Inner projections for two particles on a 4-sphere, with Rydberg-dressed repulsion

Two spin-½ fermions on the surface of a 4-sphere in ℝ⁵ have H = −½(∇₁² + ∇₂²) + V, with V = 50/(1 + r⁶) along the chord r, for unit radius. E is the second level of symmetry ³P°, whose states are functions of r times z₁ − z₂.

Bounds are rounded outwards (lower ones down, upper ones up). Gaps come from the printed numbers.

Write the state as f(r) times the free state with orbital momenta 0 and 1. On f, H = 2 + K + V, and means ⟨…⟩ have the weight r⁵(4 − r²) on [0, 2]. Here Krᵏ = ¼k(k + 8) rᵏ − k(k + 4) rᵏ⁻², so Kr² = −12 + 5r² and Kr³ = −21r + (33/4)r³. Its levels are 0, 5, 12, 21, … ⟨Krᵏ⟩ = 0 and ⟨r⟩ = 32/21 give ⟨r²⟩ = 12/5, ⟨r³⟩ = 128/33, ⟨r⁴⟩ = 32/5, ⟨r⁵⟩ = 1536/143, ⟨r⁶⟩ = 128/7, ⟨r⁷⟩ = 2048/65, ⟨r⁸⟩ = 384/7, ⟨r⁹⟩ = 8192/85, ⟨r¹⁰⟩ = 512/3, ⟨r¹¹⟩ = 98304/323 and ⟨r¹²⟩ = 8192/15.

Schwarz's inequality gives V ≥ |g⟩⟨g|/⟨g²/V⟩ for any g. Choosing g = (K − ε)f makes this weaker repulsion solvable: it lifts as many of K's levels above ε as the quadratic form G = ⟨fg⟩ + ⟨g²/V⟩ has negative directions. Try f = 1 − (5/12)r², with Kf = 5 − (25/12)r² and 1/V = (1 + r⁶)/50:
⟨f²⟩ = ⟨1 − (5/6)r² + (25/144)r⁴⟩ = 1 − 2 + 10/9 = 1/9
⟨(1 + r⁶)f²⟩ = ⟨1 − (5/6)r² + (25/144)r⁴ + r⁶ − (5/6)r⁸ + (25/144)r¹⁰⟩ = 437/189.
So G = (437/9450)(ε − 5)² − (1/9)(ε − 5), negative from 5.000 to 7.403. Hence E − 2 ≥ 7.402.

At ε = 11.32, one of two levels must be lifted:
f = 1 − 11.22r² + 6.369r³
g = 123.32 − 133.749r + 70.9104r² − 19.55283r³
⟨fg⟩ ≈ −53.0611
⟨g²/V⟩ ≈ 53.0192.
G ≈ −0.0419 < 0, so E − 2 ≥ 11.32. Bazley's projection on 2, 3, 4, 8 and 16 of K's eigenfunctions gives 11.166, 11.608, 11.848, 11.94632 and 11.946636657.

Building f from the first n of 1, r², r³, …, with Rayleigh–Ritz in the same, encloses E − 2. Gaps are relative to V's shift of this level, about 6.95.
n | lower | upper | gap | time
3 | 11.32 | 12.77 | 21% | 20 ms
4 | 11.924 | 11.954 | 0.43% | 20 ms
6 | 11.9434 | 11.9471 | 0.053% | 30 ms
8 | 11.94623 | 11.94668 | 0.0065% | 40 ms
12 | 11.9466305 | 11.9466371 | 9.5×10⁻⁵% | 80 ms
16 | 11.946636585 | 11.946636673 | 1.3×10⁻⁶% | 0.14 s
So, with Bazley's lower bound, 13.946636657 ≤ E ≤ 13.946636673.